A ring of 19 squares around 1/2 of a flux quantum

· A B C D ·
· E ○ F G H
I J K L M ·
N O P Q R ·
· · S · · ·

A flux f = 1/2 threads the hole ○, and the lettered unit squares are field-free, with Neumann walls. Bound the lowest eigenvalue λ₁ of the continuum magnetic Laplacian.

Bounds, including those on the difference between two levels, are rounded outwards (lower ones down, upper ones up). Gaps and that difference come from the printed bounds.

For an upper bound, let ψ have constant modulus, and let its phase change only across the strips from the hole to the outside: B and E of length 1; FGH and KPS of length 3. They add like resistors, to Σ1/length = 8/3, so λ₁ ≤ π²/(19×8/3) ≤ 0.195.

From below, split ψ into its means on the squares and a remainder, which costs at least π². That gives 1/λ₁ ≤ 1/a + 1/π², where a is the lowest level of the squares' graph Laplacian, with the phase π on JK and OP. Less 0.0491, that matrix has these Gaussian pivots:

square | neighbours | diagonal | pivot
A | B E | 1.9509 | 1.951
B | A C | 1.9509 | 1.438
C | B D F | 2.9509 | 2.256
D | C G | 1.9509 | 1.508
E | A J | 1.9509 | 1.183
F | C G L | 2.9509 | 2.342
G | D F H M | 3.9509 | 2.543
H | G | 0.9509 | 0.558
I | J N | 1.9509 | 1.951
J | E I K O | 3.9509 | 2.557
K | J L P | 2.9509 | 2.560
L | F K M Q | 3.9509 | 2.957
M | G L R | 2.9509 | 1.644
N | I O | 1.9509 | 1.319
O | J N P | 2.9509 | 1.346
P | K O Q S | 3.9509 | 2.352
Q | L P R | 2.9509 | 1.867
R | M Q | 1.9509 | 0.406
S | P | 0.9509 | 0.00079

All 19 are positive, so a > 0.0491 and λ₁ ≥ 0.0488. On Crouzeix–Raviart triangles of diameter h:

h | edges | Liu's bound | linear Ritz | gap/Ritz | time
1 | 127 | 0.0548 | 0.0708 | 23% | 20 ms
1/2 | 482 | 0.0586 | 0.0650 | 9.8% | 40 ms
1/4 | 1876 | 0.0603 | 0.0629 | 4.1% | 80 ms
1/8 | 7400 | 0.0610 | 0.0621 | 1.8% | 0.3 s

Given Liu's bound on a higher level, Lehmann–Goerisch with quartic elements encloses two.

f | graph bound | given | λ₁ | λ₂ | strips' bound
1/12 | 0.00219 | λ₃ ≥ 0.495 | 0.002754 to 0.002756 | 0.2977 to 0.2978 | π²/1824 ≤ 0.00542
1/6 | 0.00865 | λ₃ ≥ 0.522 | 0.01082 to 0.01083 | 0.2716 to 0.2717 | π²/456 ≤ 0.0217
1/4 | 0.0187 | λ₃ ≥ 0.557 | 0.02352 to 0.02354 | 0.2395 to 0.2396 | 3π²/608 ≤ 0.0487
1/3 | 0.0313 | λ₃ ≥ 0.594 | 0.03930 to 0.03932 | 0.2079 to 0.2080 | π²/114 ≤ 0.0866
5/12 | 0.0434 | λ₃ ≥ 0.627 | 0.05451 to 0.05452 | 0.1825 to 0.1826 | 25π²/1824 ≤ 0.136
1/2 | 0.0488 | λ₃ ≥ 0.644 | 0.06155 to 0.06156 | 0.1720 to 0.1721 | 3π²/152 ≤ 0.195

At f = 1/2 they avoid crossing by 0.110 to 0.111, and the lower quartic state has these probabilities, in percent and uncertified:

  · 0.1 0.6 3.1 4.8   ·
  · 1.7   ○ 4.9 5.9 6.5
5.5 4.9 6.0 6.6 6.9   ·
6.3 6.4 7.0 7.4 7.6   ·
  ·   · 7.8   ·   ·   ·